Weighted cluster bounds for the Kondo lattice model on the two-leg ladder at n = 1

Spin-½ electrons move on an infinite one-dimensional lattice with sites A and B in each cell. Each site i also has a localized spin ½, labelled i′. Each cell's bonds, with the far end's cell offset in brackets, are of two types:
  α (legs): A–A(1), B–B(1), with t = 1
  β (rungs): A–B, with t = 0.7
Each site has three bonds.

  H = −Σ_bonds t T_ij + Σ_sites J_K S_i·S_i′,

with T_ij = Σ_σ (c†_iσ c_jσ + h.c.) and S_i the spin at i. Here J_K = 2. There is n = 1 electron per site, and e is the ground-state energy per site. How well do clusters of 2 to 5 sites, and stars, bound e from below?

Bounds are rounded outwards (lower ones down, upper ones up), and levels are rounded down unless marked “about”. Gaps and percentages come from the printed numbers.

Single bonds. Sharing each site's terms equally among its bonds writes H as a sum of two-site operators h.
  α, 2 per cell: h = −T_12 + (2/3)(S_1·S_1′ + S_2·S_2′). With N = 0 to 4 electrons the lowest levels are 0, −1/6 − (1/3)√13 ≥ −1.3686, −2.1182, −1/6 − (1/3)√13 ≥ −1.3686 and 0.
  β, 1 per cell: h = −0.7 T_12 + (2/3)(S_1·S_1′ + S_2·S_2′). The levels are 0, −1/6 − (1/30)√751 ≥ −1.0802, −1.5918, −1/6 − (1/30)√751 ≥ −1.0802 and 0.
The minima add, so e ≥ [2 × (−2.1182) − 1.5918]/2 = −2.9141.

Stars. Give each site its own terms and half of each of its bonds. Its neighbours then enter through a single orbital 2, with hopping ½√(Σt²).
  Σt² = 2 × 1² + 0.7², so h = −√0.6225 T_12 + 2 S_1·S_1′, with lowest levels 0, −0.75 − 0.05√474 ≥ −1.8386, −1.9979, −0.75 − 0.05√474 ≥ −1.8386 and 0 for N = 0 to 4.
So e ≥ 2 × (−1.9979)/2 = −1.9979.

Upper bounds come from trial states. Uncorrelated sites, filled at random so as to minimize just the on-site terms, have energy −1.5. A Fermi sea among frozen local spins (hardly any net spin) gives e ≤ −1.4846. Matrix-product states of bond dimension 16, 40 and 100 give e ≤ −1.8518, −1.9054 and −1.9157. A gap is the distance from a lower bound to −1.9157, relative to the energy −1.5 + 1.9157 = 0.4157 gained over the uncorrelated sites.

Anderson's clusters. Averaging a ground state over the lattice's symmetries keeps its energy and gives equivalent terms equal means. All sites are equivalent. So if a cluster operator h has the same total coefficient, for each type of term, as one cell of H, then 2e = ⟨h⟩, which is at least the lowest level λ of h over all sectors of particle number and Sᶻ. Particle–hole symmetry makes a chemical potential unnecessary. A cluster's means refer to the lowest state of h, or to a mixture if there are several. The table gives the lower bound on e when each total is shared equally, and when the shares are optimized. Sites are named by position, so B1 is site B of cell 1.
row | sites | shape | bonds | largest sector | equal weights | optimized | gap | seconds
(a) | A0 B0 A1 | path | 1α 1β | 56 | −2.6977 | −2.4005 | 117% | <0.1
(b) | A0 B0 A1 B1 | 4-ring | 2α 2β | 346 | −2.3335 | −2.3335 | 101% | <0.1
(c) | A0 A1 B1 A2 | star | 2α 1β | 346 | −2.3153 | −1.9973 | 20% | 0.3
(d) | A0 B0 A1 B1 A2 | 4-ring, one dangling site | 3α 2β | 2252 | −2.1815 | −1.9918 | 18% | 7
Optimized, (c) with 4 sites beats every equal-weight row. At equal size, optimized (c) beats (b) despite having fewer bonds.

Number the sites as listed, from 1. Row (a) has bonds α 13, β 12. Its optimized weights round to
  h = −2 T_13 − 0.7 T_12 + 3.63 S_1·S_1′ + 0.37 S_3·S_3′.
With 0, 1, 2, … electrons the lowest levels are about 0.00, −3.88, −4.798, −4.801, −4.798, −3.88, 0.00. The proved minimum gives e ≥ −4.8010/2 = −2.4005.

Row (c) has bonds α 12 24, β 23. In its certificate, h is the sum over rows of the coefficient times the average of the operators.
operators | equal share | mean at equal shares (uncertified) | optimized coefficient, rounded
S_i·S_i′, total 4:
  S_1·S_1′, S_4·S_4′ | 1/2 | −0.49 | 0.06
  S_2·S_2′ | 1/4 | −0.23 | 3.94
  S_3·S_3′ | 1/4 | −0.65 | 0
The terms that leave no choice add −2(T_12 + T_24)/2 − 0.7 T_23.
The levels are about 0.00, −3.64, −3.975, −3.993, −3.995, −3.993, −3.975, −3.64, 0.00. The proved minimum gives e ≥ −3.9946/2 = −1.9973. Equal weights let ⟨S_2·S_2′⟩ exceed ⟨S_3·S_3′⟩ by 0.42, and the optimum brings both to about −0.47.

Reweighting (c) gains 0.3180, or 80% of its gap at equal weights.

The gap 0.0816 of (c) splits among the terms of H by the difference of their uncertified means:
term | coefficient per site | mean in the bound | in the best trial state | part of the gap
T_ij on α bonds | −1 | 0.8478 | 0.6673 | 0.181
T_ij on β bonds | −0.35 | 0.6035 | 0.3806 | 0.078
S_i·S_i′ | 2 | −0.4691 | −0.5576 | −0.177

Result: −1.9918 ≤ e ≤ −1.9157, a gap of 18%. The lower bound comes from row (d), by a separate certificate that is not shown.